Casimir inequalities for a spin-(3/2, ½, ½, ½) Heisenberg strip with four sites and one pentagon per cell

Each cell n ∈ ℤ has spins aₙ, bₙ, cₙ and dₙ of lengths 3/2, ½, ½ and ½ (ħ = 1), and

H = Σₙ [aₙ·bₙ + dₙ·aₙ₊₁ + aₙ·aₙ₊₁ + bₙ·cₙ + cₙ·dₙ].

Bound the ground-state energy per cell, e, in exact rationals by adding angular momenta.

Bounds and percentage ranges are rounded outwards (lower ends down, upper ends up), but a fraction's decimal after ≈ is rounded to the nearest. The gap and percentages come from the printed bounds.

Averaged over n, let x = ⟨aₙ·bₙ + dₙ·aₙ₊₁⟩/2, y = ⟨aₙ·aₙ₊₁⟩ and z = ⟨bₙ·cₙ + cₙ·dₙ⟩/2, so that e = 2x + y + 2z. A block here is two groups of spins, with one coupling inside each and one between them. The pairs in a group of total length A add up to [A(A + 1) − Σs(s + 1)]/2, and groups of lengths A ≥ B have a scalar product in [−B(A + 1), AB]. A block's lowest level, averaged over its images under the lattice's symmetries, is a linear inequality on the means, and a linear program combines these.

Single bonds give x ≥ −5/4, y ≥ −15/4 and z ≥ −3/4, so e ≥ −5/2 − 15/4 − 3/2 = −31/4 = −7.75.

Blocks of three spins:
- b₁·(a₁ + c₁) ≥ −½×(2 + 1), so x + z ≥ −3/2 (the last optimum had −2).
- a₂·(a₁ + a₃) ≥ −3/2×(3 + 1), so y ≥ −3 (was −15/4).
Then e = 2(x + z) + y ≥ −3 − 3 = −6. An optimal point is x = −5/4, y = −3, z = −1/4.

Blocks of up to four spins:
- a₂·(a₁ + d₁ + a₃) ≥ −3/2×(7/2 + 1), so x + 2y ≥ −27/4 (was −29/4).
- c₁·(b₁ + d₁) ≥ −½×(1 + 1), so z ≥ −1/2.
Then e = (1/2)(x + 2y) + (3/2)(x + z) + (1/2)z ≥ −27/8 − 9/4 − 1/4 = −47/8 = −5.875. An optimal point is x = −1, y = −23/8, z = −1/2.

Blocks of five spins:
- a₂·(a₁ + d₁ + b₂ + a₃) ≥ −3/2×(4 + 1), so x + y ≥ −15/4 (was −31/8).
Then e = (x + y) + (x + z) + z ≥ −15/4 − 3/2 − 1/2 = −23/4 = −5.75. An optimal point is x = −1, y = −11/4, z = −1/2. Such blocks of six gain nothing in x, y and z alone.

Bring in the uncoupled p = ⟨aₙ·cₙ + cₙ·aₙ₊₁⟩/2, which must cancel in the end:
- With b₁ + c₁ of length 0 or 1, 2 a₁·(b₁ + c₁) + 5 b₁·c₁ is at least 0 − 15/4 = −15/4 or −5 + 5/4 = −15/4, so 2x + 5z + 2p ≥ −15/4.
- With a₁ + c₁ of length 1 or 2, 4 b₁·(a₁ + c₁) + a₁·c₁ is at least −4 − 5/4 = −21/4 or −6 + 3/4 = −21/4, so 4x + 4z + p ≥ −21/4.
- With a₁ + a₂ of length 0, 1, 2 or 3, −2 c₁·(a₁ + a₂) + a₁·a₂ is at least 0 − 15/4 = −15/4, −1 − 11/4 = −15/4, −2 − 3/4 = −11/4 or −3 + 9/4 = −3/4, so y − 4p ≥ −15/4.
Then e = (14/17)(x + y) + (14/51)(2x + 5z + 2p) + (8/51)(4x + 4z + p) + (3/17)(y − 4p) ≥ −105/34 − 35/34 − 14/17 − 45/68 = −381/68 ≈ −5.6029. An optimal point is x = −15/17, y = −195/68, z = −33/68, p = 15/68.

Bring in the uncoupled q = ⟨aₙ·dₙ + bₙ·aₙ₊₁⟩/2, r = ⟨aₙ·bₙ₊₁ + dₙ·aₙ₊₂⟩/2 and t = ⟨aₙ·aₙ₊₂⟩, which must cancel in the end:
- With a₁ + d₁ + a₃ of length ½, 3/2, 5/2 or 7/2, 7 a₂·(a₁ + d₁ + a₃) + 3 (a₁·d₁ + a₁·a₃ + d₁·a₃) is at least −35/4 − 45/4 = −20, −105/4 − 27/4 = −33, −147/4 + 3/4 = −36 or −189/4 + 45/4 = −36, so 7x + 14y + 3q + 3r + 3t ≥ −36.
- With a₁ + a₂ of length 0, 1, 2 or 3, −4 c₁·(a₁ + a₂) + a₁·a₂ is at least 0 − 15/4 = −15/4, −2 − 11/4 = −19/4, −4 − 3/4 = −19/4 or −6 + 9/4 = −15/4, so y − 8p ≥ −19/4.
- With c₁ + d₁ of length 0 or 1, −2 a₁·(c₁ + d₁) + 3 c₁·d₁ is at least 0 − 9/4 = −9/4 or −3 + 3/4 = −9/4, so 3z − 2p − 2q ≥ −9/4.
- With a₁ + d₁ of length 1 or 2, −4 a₃·(a₁ + d₁) + 3 a₁·d₁ is at least −6 − 15/4 = −39/4 or −12 + 9/4 = −39/4, so 3q − 4r − 4t ≥ −39/4.
Then e = (30/511)(x + y) + (240/3577)(7x + 14y + 3q + 3r + 3t) + (188/511)(4x + 4z + p) + (1/511)(y − 8p) + (90/511)(3z − 2p − 2q) + (180/3577)(3q − 4r − 4t) ≥ −225/1022 − 8640/3577 − 141/73 − 19/2044 − 405/1022 − 1755/3577 = −11167/2044 ≈ −5.4633. An optimal point is x = −531/511, y = −5541/2044, z = −689/2044, p = 521/2044, q = 745/2044, r = 2955/4088, t = 1161/584.

All two-group blocks of up to six among nine consecutive spins (ordered a₁, b₁, c₁, d₁, a₂, …), with 20 unknowns, give e ≥ −5.3048 from 13 inequalities, a separate certificate that is not printed. The uncoupled p, q, r and t were picked with hindsight, by trying subsets of the means in this program's certificate.

From above, take products of blocks in which two groups at full length are coupled to their least total spin. The projection theorem gives the moments, and a bond between blocks has their product. Periods of 1 and 2 cells were searched.
- Single spins, repeated every two cells: point a₁, c₁, d₁, b₂ up and b₁, a₂, c₂, d₂ down. Then x = −3/4, y = −9/4 and z = (−2×1/4 + 2×1/4)/4 = 0, so e ≤ −15/4 = −3.75.
- Pairs: nothing lower was found.
- Up to five spins, repeated every two cells: couple c₁ + a₂ + c₂ (spin 5/2) with d₁ + b₂ (spin 1) to total spin 3/2, pointing down, so that, for example, ⟨d₁·a₂⟩ = −21/20, ⟨c₁·d₁⟩ = −7/20, ⟨aᶻ₂⟩ = −63/50, ⟨cᶻ₁⟩ = −21/50 and ⟨dᶻ₁⟩ = 3/10; point a₁ up and b₁, d₂ down. Then x = (−2×3/4 − 2×21/20)/4 = −9/10, y = −189/100 and z = (2×21/100 − 2×7/20)/4 = −7/100, so e ≤ −383/100 = −3.83.

Numerically, locally translation-invariant density matrices on 9 spins certify e ≥ −4.969 (1 s for the best cluster tried), and a matrix-product state of bond dimension 32 certifies e ≤ −4.763 (2 s). The gap between the rational bounds −5.3048 (from all two-group blocks) and −383/100 is 1.47, about 31% of |e| ≈ 4.763. By the numerical bounds, the rational lower bound's own error is 22 to 37% of that gap.

The matrix-product state has x = −0.8970, y = −2.5019, z = −0.2339, p = 0.0702, q = 0.5414, r = 0.5822 and t = 1.7182 (uncertified). Its excess over −11167/2044, which includes its own error, is the sum of each inequality's slack times its multiplier:

inequality | slack | multiplier | product
x + y ≥ −15/4 | 0.3511 | 30/511 | 0.0206
7x + 14y + 3q + 3r + 3t ≥ −36 | 3.2198 | 240/3577 | 0.2160
4x + 4z + p ≥ −21/4 | 0.7966 | 188/511 | 0.2931
y − 8p ≥ −19/4 | 1.6865 | 1/511 | 0.0033
3z − 2p − 2q ≥ −9/4 | 0.3251 | 90/511 | 0.0573
3q − 4r − 4t ≥ −39/4 | 2.1726 | 180/3577 | 0.1093

These products, from the rounded means, add up to 0.6996.

With coupling J on the z bonds, e = 2x + y + 2Jz. Leaving out the uncoupled pairs, the inequalities above give:

J | optimal x, y, z | e ≥
0 to 1/2 | −5/4, −5/2, −1/4 | −5 − (1/2)J
1/2 to 4 | −1, −11/4, −1/2 | −19/4 − J